Casimir inequalities for the spin-½ Heisenberg chain of corner-sharing triangular bipyramids

Each cell n ∈ ℤ has spins aₙ, bₙ, cₙ and dₙ of length ½ (ħ = 1), and

H = Σₙ [aₙ·bₙ + aₙ·cₙ + aₙ·dₙ + bₙ·aₙ₊₁ + cₙ·aₙ₊₁ + dₙ·aₙ₊₁ + bₙ·cₙ + bₙ·dₙ + cₙ·dₙ].

Bound the ground-state energy per cell, e, in exact rationals by adding angular momenta.

Bounds and percentage ranges are rounded outwards (lower ends down, upper ends up). The gap and percentages come from the printed bounds.

Averaged over n, let x = ⟨aₙ·bₙ + aₙ·cₙ + aₙ·dₙ + bₙ·aₙ₊₁ + cₙ·aₙ₊₁ + dₙ·aₙ₊₁⟩/6 and y = ⟨bₙ·cₙ + bₙ·dₙ + cₙ·dₙ⟩/3, so that e = 6x + 3y. A block here is two groups of spins, with one coupling inside each and one between them. The pairs in a group of total length A add up to [A(A + 1) − Σs(s + 1)]/2, and groups of lengths A ≥ B have a scalar product in [−B(A + 1), AB]. A block's lowest level, averaged over its images under the lattice's symmetries, is a linear inequality on the means, and a linear program combines these.

Single bonds give x ≥ −3/4 and y ≥ −3/4, so e ≥ −9/2 − 9/4 = −27/4 = −6.75.

Blocks of three spins:
- (a₁ + b₁ + c₁)² ≥ 3/4 (spin ½ or more) puts its three pairs' sum at or above (3/4 − 3×3/4)/2, so 2x + y ≥ −3/4 (the last optimum had −9/4).
Then e = 3(2x + y) ≥ −9/4 = −2.25. An optimal point is x = −1/2, y = 1/4. Such blocks of four gain nothing in x and y alone.

Blocks of five spins:
- With b₁ + c₁ + d₁ of length ½ or 3/2, (a₁ + a₂)·(b₁ + c₁ + d₁) + b₁·c₁ + b₁·d₁ + c₁·d₁ is at least −1 − 3/4 = −7/4 or −5/2 + 3/4 = −7/4, so 2x + y ≥ −7/12 (was −3/4).
Then e = 3(2x + y) ≥ −7/4 = −1.75. An optimal point is x = −3/8, y = 1/6. Such blocks of six gain nothing in x and y alone.

All two-group blocks of up to six among seven consecutive spins (ordered a₁, b₁, c₁, d₁, a₂, …), with 7 unknowns, stay at −7/4.

From above, take products of blocks in which two groups at full length are coupled to their least total spin. The projection theorem gives the moments, and a bond between blocks has their product. Periods of 1 and 2 cells were searched.
- Single spins, repeated every cell: point a₁, d₁ up and b₁, c₁ down. Then x = (−4×1/4 + 2×1/4)/6 = −1/12 and y = (1/4 − 2×1/4)/3 = −1/12, so e ≤ −3/4 = −0.75.
- Pairs, repeated every cell: couple a₁ with b₁ to a singlet, so that ⟨a₁·b₁⟩ = −3/4; likewise c₁ with d₁. Then x = (−3/4 + 5×0)/6 = −1/8 and y = (2×0 − 3/4)/3 = −1/4, so e ≤ −3/2 = −1.5.
- Up to four spins: nothing lower was found.

Numerically, locally translation-invariant density matrices on 11 spins certify e ≥ −1.685 (0.7 s for the best cluster tried), and a matrix-product state of bond dimension 32 certifies e ≤ −1.636 (3 s). The gap between the rational bounds −7/4 and −3/2 is 0.250, about 15% of |e| ≈ 1.636. By the numerical bounds, the rational lower bound's own error is 26 to 46% of that gap.

The matrix-product state has x = −0.148 and y = −0.250 (uncertified).

With coupling J on the y bonds, e = 6x + 3Jy. Other blocks then matter too:
- a₂·(b₁ + c₁ + d₁ + b₂ + c₂) ≥ −½×(5/2 + 1), so x ≥ −7/20.
- (b₁ + c₁ + d₁)² ≥ 3/4 (spin ½ or more) puts its three pairs' sum at or above (3/4 − 3×3/4)/2, so y ≥ −1/4.

J | optimal x, y | e ≥
0 to 1 | −7/20, 7/60 | −21/10 + (7/20)J
1 to 4 | −1/6, −1/4 | −1 − (3/4)J